Weighted clusters for the SU(3) Heisenberg model on the stacked triangular lattice, J = (1, 0.6)

SU(3) spins, each with three colours, sit on the infinite stacked triangular lattice (identical layers directly above each other). Its 3D cell has one site (A), and A(1,0,0) is A shifted by (1,0,0) cells. Each cell's four bonds form two symmetry classes:
class 1, J₁ = 1: A–A(1,0,0), A–A(0,1,0), A–A(1,−1,0) (in a layer, making sheets)
class 2, J₂ = 0.6: A–A(0,0,1) (between layers, making chains)
H = Σ J Pᵢⱼ counts each bond once. Pᵢⱼ swaps two sites' colours. Bound the ground-state energy per site, e.

Bounds are rounded outwards (lower ones down, upper ones up), and a tiny safety margin can shift even round values. Gaps and percentages come from the printed numbers.

Let p₁, p₂ be the means of ⟨P⟩ over each class. Then e = 3p₁ + 0.6 p₂. The contents of Young diagrams with at most three rows show 6p₁ ≥ −2 on a six-arm star (A, A(1,0,0), A(−1,0,0), A(0,1,0), A(0,−1,0), A(1,−1,0), A(−1,1,0)) and 6p₁ + 2p₂ ≥ −2 on an eight-arm star. Multiplying by 0.2 and 0.3 and summing gives e ≥ −1.0000.

Any state bounds e from above. These repeat a unit along the given cell vectors, perhaps with commuting or disjoint gates on top, so that interval arithmetic can evaluate them on the infinite lattice.
optimized unit | repeated by | e ≤
three unentangled spins | (1,0,1) (1,−1,−1) (0,1,−1) | 10⁻⁶
one 9-site cluster | (2,−1,0) (1,−1,−2) (0,2,−1) | −0.3283
one 9-site cluster joined by three 3-site gates | (2,−1,0) (1,−1,−2) (0,2,−1) | −0.4441

For Anderson's cluster bound, spread one cell's total couplings, 3 for p₁ and 0.6 for p₂, over the matching terms in a cluster, to make an operator W. Averaged over its symmetry copies, ⟨W⟩ = e in the ground state, so e ≥ λ for its lowest eigenvalue λ. The weights can be tuned, and other terms added with weights that cancel over equivalent places, since neither changes that average. These are five of 27 clusters tried with tuned weights, each the best trade-off of bound and simplicity in its size range, except IV, picked as a weaker contrast:
I, a class-2 bond with three of its 14 neighbours: A, A(0,0,1), A(−1,0,0), A(0,−1,0), A(−1,1,0)
II, a class-2 bond with five of its 14 neighbours: A, A(0,0,1), A(−1,0,0), A(0,−1,0), A(−1,1,0), A(0,1,0), A(1,−1,0)
III, A with its eight neighbours: A, A(0,0,1), A(0,0,−1), A(1,0,0), A(−1,0,0), A(0,1,0), A(0,−1,0), A(1,−1,0), A(−1,1,0)
IV, a class-1 triangle with six of its 15 neighbours: A, A(1,0,0), A(0,1,0), A(0,0,1), A(0,0,−1), A(1,0,1), A(1,0,−1), A(0,1,1), A(0,1,−1)
V, a class-1 bond with nine of its twelve neighbours: A, A(1,0,0), A(−1,0,0), A(0,1,0), A(1,−1,0), A(0,−1,0), A(−1,1,0), A(1,1,0), A(2,−1,0), A(0,0,1), A(0,0,−1)

The table has certified lower bounds on e, with the number of free weights in brackets. The gap is from a row's best bound to the best trial state's energy, relative to 1.6441, that state's depth below the infinite-temperature energy 1.2.
cluster | sites | bonds by class | equal weights | tuned weights | added pair terms | added three-site terms | gap | seconds
I | 5 | 5+1 | −1.8001 | −1.8001 (2) | −1.6933 (3) | −1.5537 (5) | 67% | 0.2
II | 7 | 9+1 | −1.5328 | −1.2001 (4) | −1.1920 (8) | −1.1065 (20) | 40% | 0.9
III | 9 | 12+2 | −1.2514 | −0.9601 (1) | none free | −0.9574 (2) | 31% | 1
IV | 9 | 9+6 | −2.8396 | −2.8273 (1) | none free | −2.8273 (4) | 145% | 0.8
V | 11 | 16+2 | −1.4358 | −0.9582 (8) | −0.9557 (20) | not run | 31% | 18
On V, tuned weights close 48% of the gap from −1.4358 and added pair terms 0.25%. The 7 sites of II beat the 9 of IV by 1.7208.

Number the sites of III from 1 to 9. Each row's terms share its weight evenly.
for | terms | equal weight | mean in a ground state of that W | tuned weight
p₁ | 1–4, 1–5, 1–6, 1–7, 1–8, 1–9 | 1.5 | 0.333 | 2.97
p₁ | 4–6, 4–8, 5–7, 5–9, 6–9, 7–8 | 1.5 | −0.768 | 0.03
p₂ | 1–2, 1–3 | 0.6 | −1.000 | 0.6
Equal weights let p₁ be −0.768 on 4–6 but 0.333 on the equivalent 1–4. Tuning gives these two terms the weights 0.0050 and 0.50, and both means become −0.312 in a mixture of the tuned W's lowest states. For the Young diagrams [5,3,1], [6,2,1], [7,1,1], [4,4,1], [4,3,2], W's lowest levels are −0.9602, −0.9600, −0.9487, −0.9478, −0.7030, and no other sector goes below the least of them. With these rounded weights, interval Cholesky factorization proves W ≥ −0.9603, so e ≥ −0.9603. The table's −0.9601 comes from a separate certificate, with the weights tuned to seven decimals.

The best lower bound is the table's entry for V with added pair terms, whose certificate isn't printed. So −0.9557 ≤ e ≤ −0.4441, which is 0.4441 to 0.9557 below the unentangled state's 0. Diagonalizing 10 sites with periods (2,0,−1) (1,−2,1) (0,2,1) gives an uncertified −0.2921, which the upper bound rules out for the infinite lattice.
uncertified mean | optimum of cluster V | best trial state | difference × coefficient in e
p₁ | −0.3079 | −0.1757 | 0.3966
p₂ | −0.0534 | 0.1381 | 0.1149
The last column adds up to 0.5115, which differs from cluster V's gap of 0.5116 owing to rounding.

Retuning cluster III, without added terms, at other values of J₂ gives these bounds, beside its uncertified means:
J₂ | e ≥ | p₁ | p₂
0 | −1.0001 | −0.33 | 0.50
0.2 | −0.9712 | −0.33 | 0.10
0.4 | −0.9584 | −0.32 | 0.03
0.8 | −0.9747 | −0.30 | −0.10
1 | −1.0001 | −0.26 | −0.21
1.4 | −1.1685 | −0.14 | −0.53
Used as a trial state at another J₂, the original ground state has energy e + (p₂)(J₂ − 0.6), which can't be below that row's bound. Since e ≤ −0.4441, J₂ = 1.4 gives p₂ ≥ (−1.1685 + 0.4441)/0.8 ≥ −0.906 and J₂ = 0 gives p₂ ≤ (−1.0001 + 0.4441)/(−0.6) ≤ 0.927.